Bottom of the lowest band, from local energies, in a tetragonal lattice with space group P4/mcc

A particle in the infinite continuum has H = −∇² + V, where

V = −0.1 C₁ + 0.1 C₂ + 0.1 C₃
C₁ = cos x + cos y
C₂ = cos x cos y
C₃ = sin 2x sin y cos z − sin x sin 2y cos z

The coordinates are the phases bᵢ·r of the cell's reciprocal basis, so ∇² = ∂x² + ∂y² + 0.75∂z², with energies in units of ħ²b₁²/2m. Reciprocal vectors G = (h, j, l) have integer entries, and |G|² = h² + j² + 0.75l². Bound the least energy E₀, which is measured from V's mean.

Bounds are rounded outwards (lower ones down, upper ones up). Percentages come from the printed numbers.

Term by term V ≥ −(0.1×2 + 0.1×1 + 0.1×2) = −0.5, and subdividing the cell proves V ≥ v = −0.206. To improve on E₀ ≥ −0.206, write H = (∇ + ∇S)†·(∇ + ∇S) + ε, with S real and periodic. Here ε = V + ∇²S − |∇S|² is the local energy of exp(−S). The first term is nonnegative and annihilates exp(−S), so min ε ≤ E₀ ≤ max ε (Barta).

Build S from C₁, C₂ and C₃. Each symmetrized wave C below has −∇²C = tC, so its coefficient in ∇Cᵢ·∇Cⱼ is that in CᵢCⱼ times (tᵢ + tⱼ − t)/2.

wave | t | size at most
C₁ | 1 | 2
C₂ | 2 | 1
C₃ | 5.75 | 2
C₄ = cos 2z | 3 | 1
C₅ = cos 2x + cos 2y | 4 | 2
C₆ = cos 2x cos y + cos x cos 2y | 5 | 2
C₇ = cos x cos y cos 2z | 5 | 1
C₈ = cos 2x cos 2z + cos 2y cos 2z | 7 | 2
C₉ = cos 2x cos 2y | 8 | 1
C₁₀ = cos 3x cos y + cos x cos 3y | 10 | 2
C₁₁ = sin 3x sin y cos z − sin x sin 3y cos z | 10.75 | 2
C₁₂ = cos 3x cos y cos 2z + cos x cos 3y cos 2z | 13 | 2
C₁₃ = sin 3x sin 2y cos z − sin 2x sin 3y cos z | 13.75 | 2
C₁₄ = cos 4x + cos 4y | 16 | 2
C₁₅ = cos 3x cos 3y | 18 | 1
C₁₆ = cos 4x cos 2z + cos 4y cos 2z | 19 | 2
C₁₇ = cos 4x cos 2y + cos 2x cos 4y | 20 | 2
C₁₈ = cos 3x cos 3y cos 2z | 21 | 1
C₁₉ = cos 4x cos 2y cos 2z + cos 2x cos 4y cos 2z | 23 | 2

C₁² = 1 + 2 C₂ + (1/2) C₅, so |∇C₁|² = 1 − (1/2) C₅
C₁C₂ = (1/2) C₁ + (1/2) C₆, so ∇C₁·∇C₂ = (1/2) C₁ − (1/2) C₆
C₁C₃ = (1/2) C₁₁, so ∇C₁·∇C₃ = −C₁₁
C₂² = 1/4 + (1/4) C₅ + (1/4) C₉, so |∇C₂|² = 1/2 − (1/2) C₉
C₂C₃ = −(1/4) C₃ + (1/4) C₁₃, so ∇C₂·∇C₃ = −(1/4) C₃ − (3/4) C₁₃
C₃² = 1/4 − (1/4) C₂ + (1/4) C₄ − (1/8) C₅ − (1/4) C₇ − (1/8) C₈ + (1/4) C₁₀ + (1/4) C₁₂ − (1/8) C₁₄ − (1/4) C₁₅ − (1/8) C₁₆ + (1/8) C₁₇ − (1/4) C₁₈ + (1/8) C₁₉, so |∇C₃|² = 23/16 − (19/16) C₂ + (17/16) C₄ − (15/32) C₅ − (13/16) C₇ − (9/32) C₈ + (3/16) C₁₀ − (3/16) C₁₂ + (9/32) C₁₄ + (13/16) C₁₅ + (15/32) C₁₆ − (17/32) C₁₇ + (19/16) C₁₈ − (23/32) C₁₉

For S = s₁C₁ + s₂C₂ + s₃C₃, ε has mean −s₁² − 0.5 s₂² − 1.4375 s₃², and its terms include C₁ times −0.1 − s₁ − s₁s₂, C₂ times 0.1 − 2 s₂ + 1.1875 s₃² and C₃ times 0.1 − 5.75 s₃ + 0.5 s₂s₃.

The coefficients −0.1, 0.05 and 2/115 would make ∇²S cancel V. Tuned for a term-by-term estimate, S = −0.095 C₁ + 0.05 C₂ + 0.017 C₃ gives
ε = −0.0106904375 − 0.00025 C₁ + 0.0003431875 C₂ + 0.002675 C₃ − 0.0003070625 C₄ + 0.00464796875 C₅ − 0.00475 C₆ + 0.0002348125 C₇ + 0.00008128125 C₈ + 0.00125 C₉ − 0.0000541875 C₁₀ − 0.00323 C₁₁ + 0.0000541875 C₁₂ + 0.001275 C₁₃ − 0.00008128125 C₁₄ − 0.0002348125 C₁₅ − 0.00013546875 C₁₆ + 0.00015353125 C₁₇ − 0.0003431875 C₁₈ + 0.00020771875 C₁₉.
The waves add up to at most 0.03791 in size, so E₀ ≥ −0.0487.

Tuned for the true minimum, S = −0.087 C₁ + 0.046 C₂ + 0.017 C₃ gives
ε = −0.0090424375 − 0.008998 C₁ + 0.0083431875 C₂ + 0.002641 C₃ − 0.0003070625 C₄ + 0.00391996875 C₅ − 0.004002 C₆ + 0.0002348125 C₇ + 0.00008128125 C₈ + 0.001058 C₉ − 0.0000541875 C₁₀ − 0.002958 C₁₁ + 0.0000541875 C₁₂ + 0.001173 C₁₃ − 0.00008128125 C₁₄ − 0.0002348125 C₁₅ − 0.00013546875 C₁₆ + 0.00015353125 C₁₇ − 0.0003431875 C₁₈ + 0.00020771875 C₁₉.
At (0, 0, 0), ε ≈ −0.0180, and subdivision proves −0.0200 ≤ ε ≤ 0.035 everywhere.

Since min ε is concave in S, it can be maximized numerically, and then proved by subdivision. The listed waves join S in order of their terms' sizes in the last ε above. The shortfall is measured from the upper end of −0.0107074 ≤ E₀ ≤ −0.0107073, which Ritz's method and a Schur complement give in 552 fully symmetric functions (the ground state is positive, so it has that symmetry).

waves in S | rounded coefficients of C₁, C₂, C₃ | E₀ ≥ | relative shortfall | time
C₁, C₂ and C₃ | −0.088, 0.046, 0.017 | −0.0186 | 74% | 0.4 s
+ C₅, C₆ | −0.093, 0.050, 0.017 | −0.0159 | 48% | 0.8 s
+ C₉, C₁₁, C₁₃ | −0.095, 0.050, 0.017 | −0.0122 | 14% | 1.5 s
+ C₄, C₁₆, C₁₇, C₁₈, C₁₉ | −0.095, 0.050, 0.017 | −0.01144 | 6.8% | 0.9 s
+ C₇, C₈, C₁₀, C₁₂, C₁₄, C₁₅ | −0.095, 0.050, 0.017 | −0.01106 | 3.3% | 0.9 s
+ 19 more from the previous row's ε | −0.095, 0.050, 0.017 | −0.010723 | 0.15% | 1.3 s

The dual of the first row minimizes the energy over densities subject only to the uncertainty relation ⟨−∇²⟩ ≥ (1/4) ⟨C₁⟩²/⟨1 − (1/2) C₅⟩ and those for other mixtures of C₁, C₂ and C₃. These means are uncertified:

mean of | relaxed density | ground state
C₁ | 0.31 | 0.18
C₂ | 0.015 | −0.016
C₃ | −0.044 | −0.009
−∇² | 0.015 | 0.0098

Second-order perturbation theory gives −0.1²×1/1 − 0.1²×(1/4)/2 − 0.1²×(1/4)/5.75 ≈ −0.01168, which is provably too low, by about 9.1% of |E₀|.